Weighted clusters for the spin-1/2 Heisenberg model on a four-coordinated tetragonal net, J = (0.8, 1, 1)

Spins 1/2 sit on an infinite four-coordinated tetragonal net. Its 3D cell has eight sites (A1 to A8), and A6(0,1,−1) is A6 shifted by (0,1,−1) cells. Each cell's 16 bonds form three symmetry classes:
class 1, J₁ = 0.8: A1–A2, A1–A3, A2–A5, A3–A5, A4–A6, A4–A8, A6–A7, A7–A8 (making squares)
class 2, J₂ = 1: A1–A6(0,1,−1), A2–A7(1,1,0), A3–A4, A5–A8(1,0,−2) (making dimers)
class 3, J₃ = 1: A1–A8(1,1,−1), A2–A4(1,0,−1), A3–A7(0,1,0), A5–A6(0,0,−1) (making dimers)
H = Σ J Sᵢ·Sⱼ counts each bond once, with ħ = 1. Bound the ground-state energy per site, e.

Bounds are rounded outwards (lower ones down, upper ones up). Unless stated otherwise, gaps and percentages come from the printed numbers.

Let c₁, c₂, c₃ be the means of ⟨S·S⟩ over each class. Then e = 0.8 c₁ + 0.5 c₂ + 0.5 c₃. Adding angular momenta shows c₁ + c₂ + c₃ ≥ −5/4 on a three-arm star (A1, A2, A6(0,1,−1), A8(1,1,−1)) and 2c₁ + c₂ + c₃ ≥ −3/2 on a four-arm star (A1, A2, A3, A6(0,1,−1), A8(1,1,−1)). Multiplying by 0.2 and 0.3 and summing gives e ≥ −0.7000.

Any state bounds e from above. These repeat a unit along the given cell vectors, perhaps with commuting or disjoint gates on top, so that interval arithmetic can evaluate them on the infinite lattice.
optimized unit | repeated by | e ≤
eight unentangled spins | (1,0,0) (0,1,0) (0,0,1) | −0.45 + 10⁻⁶
eight spins with 16 commuting gates exp(−iθSᶻSᶻ), one a bond, in local axes | (1,0,0) (0,1,0) (0,0,1) | −0.5779
one 16-site cluster | (1,0,0) (1,0,−2) (0,1,0) | −0.5442
one 16-site cluster joined by four 4-site gates | (1,1,0) (1,−1,−1) (0,0,1) | −0.5804

For Anderson's cluster bound, spread one cell's total couplings, 6.4 for c₁, 4 for c₂ and 4 for c₃, over the matching terms in a cluster, to make an operator W. Averaged over its symmetry copies, ⟨W⟩ = 8e in the ground state, so e ≥ λ/8 for its lowest eigenvalue λ. The weights can be tuned, and other terms added with weights that cancel over equivalent places, since neither changes that average. These are five of 46 clusters tried with tuned weights, each the best trade-off of bound and simplicity in its size range, except IV, picked as a weaker contrast:
I, A1 with its four neighbours and one further site: A1, A8(1,1,−1), A3, A2, A6(0,1,−1), A5
II, a class-2 bond with its six neighbours: A1, A6(0,1,−1), A5(0,1,0), A8(1,1,−1), A3, A7(0,1,−1), A2, A4(0,1,−1)
III, a class-1 square with seven of its eight neighbours: A1, A2, A5, A3, A7(0,1,0), A8(1,1,−1), A4(1,0,−1), A6(0,0,−1), A8(1,0,−2), A4, A6(0,1,−1)
IV, a hexagon with six of its twelve neighbours: A1, A3, A7(0,1,0), A6(0,1,0), A5(0,1,1), A8(1,1,−1), A2, A4(0,1,0), A5, A8(0,1,0), A1(0,0,1), A6(0,1,−1)
V, A1 with its four neighbours and eight further sites: A1, A8(1,1,−1), A3, A2, A6(0,1,−1), A5, A7(0,1,0), A7(1,1,−1), A5(0,1,0), A5(0,1,1), A4(1,0,−1), A4(1,1,−1), A7(1,1,0)

The table has certified lower bounds on e, with the number of free weights in brackets. The gap is from a row's best bound to the best trial state's energy, relative to that energy's magnitude, 0.5804.
cluster | sites | bonds by class | equal weights | tuned weights | added pair terms | added four-site terms | gap | seconds
I | 6 | 4+1+1 | −0.7519 | −0.6785 (3) | −0.6774 (4) | −0.6774 (5) | 17% | <0.1
II | 8 | 4+1+2 | −0.6780 | −0.6780 (1) | none free | none free | 17% | 0.2
III | 11 | 4+3+4 | −0.6723 | −0.6611 (8) | −0.6564 (37) | not run | 13% | 1
IV | 12 | 8+3+3 | −0.7488 | −0.6732 (5) | −0.6610 (11) | not run | 14% | 0.6
V | 13 | 6+3+4 | −0.6949 | −0.6490 (10) | −0.6341 (42) | not run | 9.3% | 11
On V, tuned weights close 40% of the gap from −0.6949 and added pair terms 13%. The 11 sites of III beat the 12 of IV by 0.0046.

Number the sites of V from 1 to 13. Each row's terms share its weight evenly.
for | terms | equal weight | mean in a ground state of that W | tuned weight
c₁ | 1–3 | 16/15 | −0.299 | 1.6
c₁ | 1–4 | 16/15 | −0.263 | 2.4
c₁ | 2–8 | 16/15 | −0.371 | 0.8
c₁ | 2–12 | 16/15 | −0.371 | 0.8
c₁ | 3–6 | 16/15 | −0.417 | 0.1
c₁ | 4–6 | 16/15 | −0.323 | 0.7
c₂ | 1–5 | 4/3 | −0.382 | 2.1
c₂ | 2–10 | 4/3 | −0.459 | 1
c₂ | 4–13 | 4/3 | −0.474 | 0.9
c₃ | 1–2 | 1 | −0.223 | 2.7
c₃ | 3–7 | 1 | −0.472 | 0.2
c₃ | 4–11 | 1 | −0.359 | 0.8
c₃ | 5–9 | 1 | −0.569 | 0.3
Equal weights let c₃ be −0.569 on 5–9 but −0.223 on the equivalent 1–2. Tuning gives these two terms the weights 0.30 and 2.7, and both means become −0.357 in a mixture of the tuned W's lowest states. For total Sᶻ = 1/2, 3/2, 5/2, 7/2, 9/2, W's lowest levels are −5.1932, −5.1932, −5.1932, −4.7034, −3.7754, and no other sector goes below the least of them. With these rounded weights, interval Cholesky factorization proves W ≥ −5.1933, so e ≥ −0.6492. The table's −0.6490 comes from a separate certificate, with the weights tuned to seven decimals.

That optimum still tells apart operators that the lattice makes equivalent. Added terms equalize the sets (a), (b) and (c) in turn, each the best of up to four tried, using twelve of the 32 further free weights.
set | added terms | mean just before its turn | weight
(a) | S·S on 1–7 | 0.172 | −0.39
(a) | S·S on 1–8 | 0.193 | −0.17
(a) | S·S on 2–4 | 0.182 | −0.2
(a) | S·S on 6–11 | 0.247 | 0.39
(a) | S·S on 9–12 | 0.235 | 0.37
(b) | S·S on 1–9 | 0.178 | −1.02
(b) | S·S on 1–10 | 0.211 | −0.47
(b) | S·S on 2–5 | 0.212 | 0.97
(b) | S·S on 8–11 | 0.211 | −0.01
(b) | S·S on 11–13 | 0.237 | 0.53
(c) | S·S on 1–11 | 0.194 | 0
(c) | S·S on 1–12 | 0.183 | −0.78
(c) | S·S on 2–3 | 0.203 | 0.49
(c) | S·S on 6–7 | 0.227 | 0.14
(c) | S·S on 7–10 | 0.217 | 0.15
The 13 earlier weights are now 1.71, 2.88, 0.34, 0.26, 0.15, 1.06, 2.25, 0.4, 1.35, 2.5, 0.15, 1.31, 0.04. With this rounding, W ≥ −5.1095, so e ≥ −0.6387, a gain of 0.0105. With unrounded weights, the three steps bring 55%, 31% and 14% of the gain. The table's −0.6341 comes from a separate certificate, with all 42 free weights tuned to seven decimals.

The best lower bound is the table's entry for V with added pair terms, whose certificate isn't printed. So −0.6341 ≤ e ≤ −0.5804, which is 0.1304 to 0.1841 below the unentangled state's −0.45. Quantum Monte Carlo on 768 sites at temperature 1/40 gives an uncertified −0.5932 ± 0.0001, 76% of the way from the lower bound to the upper.
uncertified mean | optimum of cluster V | best trial state | difference × coefficient in e
c₁ | −0.3303 | −0.2805 | 0.0398
c₂ | −0.3959 | −0.3554 | 0.0203
c₃ | −0.3436 | −0.3567 | −0.0066
The last column adds up to 0.0535, which differs from cluster V's gap of 0.0537 owing to rounding.

Retuning cluster V, without added terms, at other values of J₁ gives these bounds, beside its uncertified means:
J₁ | e ≥ | c₁ | c₂ | c₃
0.2 | −0.4926 | −0.17 | −0.47 | −0.45
0.4 | −0.5334 | −0.24 | −0.46 | −0.42
0.6 | −0.5863 | −0.29 | −0.43 | −0.39
1 | −0.7191 | −0.37 | −0.38 | −0.33
1.2 | −0.7947 | −0.39 | −0.36 | −0.30
1.6 | −0.9576 | −0.42 | −0.31 | −0.25
Used as a trial state at another J₁, the original ground state has energy e + (c₁)(J₁ − 0.8), which can't be below that row's bound. Since e ≤ −0.5804, J₁ = 1.6 gives c₁ ≥ (−0.9576 + 0.5804)/0.8 ≥ −0.472 and J₁ = 0.2 gives c₁ ≤ (−0.4926 + 0.5804)/(−0.6) ≤ −0.146.